Extended Bose–Hubbard model on the kagome lattice at fixed chemical potential: moment bootstrap

Each site of the infinite kagome lattice (corner-sharing triangles) holds any number of bosons, n = b†b. A site has 4 neighbours.
H = −Σ_⟨ij⟩ (b_i†b_j + h.c.) + (3/2) Σ_⟨ij⟩ n_i n_j + 8 Σ n_i(n_i − 1) − 19 Σ n_i.
Bound e, the lowest energy per site over all particle numbers.

Bounds and proved ranges are rounded outwards (lower ends down, upper ends up). Gaps come from the rounded bounds.

For a first lower bound, dropping (b_i − b_j)†(b_i − b_j) ≥ 0 and n_i n_j ≥ 0 from every bond leaves 8n(n − 1) − 23n on each site. For n = 0, 1, 2, … this convex function starts 0, −23, −30, −21, 4, so e ≥ −30.

Trial states give the upper bounds −17.24 from a mean-field product with ⟨n⟩ = 1.28 and |⟨b⟩| = 0.88; −17.40 from a product of clusters of 3 sites.

The bootstrap works with the moments of a large periodic lattice's ground state, which stays a ground state when averaged over the space group, complex conjugation and the global phase. Let 1 be a neighbour of site 0, and average over the choices. Then
e = −19⟨n⟩ + 8⟨b†²b²⟩ − 4⟨b₀†b₁⟩ + 3⟨n₀n₁⟩.
Minimizing this under constraints that the ground state obeys gives a lower bound. For any operators O, the matrix ⟨O†O′⟩ is positive (positivity), and ⟨[H, O]⟩ = 0 (stationarity). As no O can lower the energy, the matrix G(O, O′) = ½⟨O†[H, O′] + O′†[H, O]⟩ is positive too (stability). For example,
G(b, b) = 19⟨n⟩ − 16⟨b†²b²⟩ + 4⟨b₀†b₁⟩ − 6⟨n₀n₁⟩
G(b†, b†) = −19 + 19⟨n⟩ + 16⟨b†²b²⟩ − 4⟨b₀†b₁⟩ + 6⟨n₀n₁⟩
G(n, n) = 4⟨b₀†b₁⟩
G(b², b²) = 22⟨b†²b²⟩ − 32⟨b†³b³⟩ + 8⟨b₀†²b₀b₁⟩ − 12⟨b₀†²b₁†b₀²b₁⟩
G(b†b², b†b²) = 3⟨b†²b²⟩ − 29⟨b†³b³⟩ − 16⟨b†⁴b⁴⟩ + 8⟨b₀†²b₀b₁⟩ − 6⟨b₀†²b₁†b₀²b₁⟩ + 4⟨b₀†³b₀²b₁⟩ − 6⟨b₀†³b₁†b₀³b₁⟩
G(b†², b†²) = −44 + 128⟨n⟩ + 170⟨b†²b²⟩ + 32⟨b†³b³⟩ − 16⟨b₀†b₁⟩ + 48⟨n₀n₁⟩ − 8⟨b₀†²b₀b₁⟩ + 12⟨b₀†²b₁†b₀²b₁⟩
G(b, b†b²) = 3⟨b†²b²⟩ − 16⟨b†³b³⟩ + 4⟨b₀†²b₀b₁⟩ − 6⟨b₀†²b₁†b₀²b₁⟩

The first rung is positivity for the operators 1, b₀², b₀³, and b, b† and n on site 0 and its 4 neighbours. Later rungs add stationarity and stability, which grow with the moments in use, and these groups of operators with their adjoints (not counting any that the first rung has):
hops (8 operators): b_i†b_j, n_j on bonds at site 0
far (44 operators): b within three steps
two-step (28 operators): b_i†b_k for two-step paths that contain site 0, other than the hops
cubics (42 operators): b_i, n_i b_i, n_i b_j, b_i†b_j² on the hops' bonds
pairs (17 operators): b_i², b_i b_j there
quartics (25 operators): b_i†²b_i², b_i†²b_i b_j, n_i n_j there
integers: ⟨O†(n₀ − m)(n₀ − m − 1)O′⟩ is positive, for m = 0…3 and O of degree 2 or less
Each dual certificate is checked in interval arithmetic. Its residual is controlled by a priori bounds ⟨b†ᵏbᵏ⟩ ≤ 2.5, 3.6, 3.6, 2.2, … for k = 1, 2, …, which follow from G(bᵏ, bᵏ) ≥ 0.

Each row keeps the earlier constraints. Where there was a choice, the first column shows the gap that each candidate would leave, and the best was taken. Gaps to −17.40 are relative to the size of the best trial state's hopping energy, which is 3.24.
gap if added | added | moments | largest matrix | e ≥ | gap | seconds (other candidates excluded)
– | first rung | 9 | 6 | −21.85 | 137% | 0.04
– | stationarity and stability | 26 | 6 | −21.85 | 137% | 0.03
hops 37%, far 137%, two-step 60%, cubics 46%, pairs 137%, quartics 93%, integers 91% | hops | 73 | 14 | −18.59 | 37% | 0.06
far 37%, two-step 30%, cubics 31%, pairs 32%, quartics 22%, integers 36% | quartics | 183 | 39 | −18.11 | 22% | 0.2
far 22%, two-step 18%, cubics 21%, pairs 22%, integers 21% | two-step | 331 | 67 | −17.98 | 18% | 0.4
far 18%, cubics 18%, pairs 18%, integers 17% | integers | 355 | 67 | −17.95 | 17% | 0.5
far 17%, cubics 17%, pairs 17% | cubics | 618 | 67 | −17.94 | 17% | 1
far 15%, pairs 17% | far | 1363 | 67 | −17.88 | 15% | 6
– | pairs | 1365 | 67 | −17.88 | 15% | 7
The last rung has 91 stationarity equations. Its gap is 29% without stability, 20% without hops, 18% without quartics, 17% without cubics, 17% without two-step, 17% without far and still 15% without any one of integers, stationarity or pairs.

Some optimal moments of the first and last rungs follow. They are uncertified, and quantities at an optimum use their unrounded values. Extremizing a moment on the last rung, with the energy held below the best trial state's, proves a range for it. A dash marks a first-rung moment that isn't in e, or a range that wasn't calculated.
moment | first rung | last rung | proved range
⟨n⟩ | 1.41 | 1.30 | 1.13 to 1.45
⟨b†²b²⟩ | 0.58 | 0.69 | 0.33 to 0.99
⟨b₀†b₁⟩ | 1.41 | 0.88 | 0.55 to 1.05
⟨n₀n₁⟩ | 1.986 | 1.629 | –
⟨b†³b³⟩ | – | 0.071 | –
At the last optimum, G(b, b†b²)² ≤ G(b, b) G(b†b², b†b²) reads 0.439² ≤ 7.44 × 1.69. The density is strictly between 1 and 2, which excludes a Mott insulator of integer filling. In all, −17.88 ≤ e ≤ −17.40. Fitted to the last rung's moments, the operator A ≈ b₀ + 1.88n₀b₀ − 0.67 Σ_j b_j + 0.18n₀ Σ_j b_j − 0.24 Σ_j n_j b_j has ⟨A†A⟩ = 0.035 before rounding, against 1.3 for its first term alone, so its square is a nearly tight constraint.

With stationarity, stability, hops, quartics and two-step added, at other chemical potentials:
coefficient of Σ n | e ≥ | trial state's e | ⟨n⟩
−11 | −9.06 | −8.50 | 0.76 to 1.12
−15 | −13.15 | −12.64 | 0.91 to 1.29
−23 | −23.65 | −22.97 | 1.27 to 1.69
−27 | −30.15 | −29.34 | 1.47 to 1.88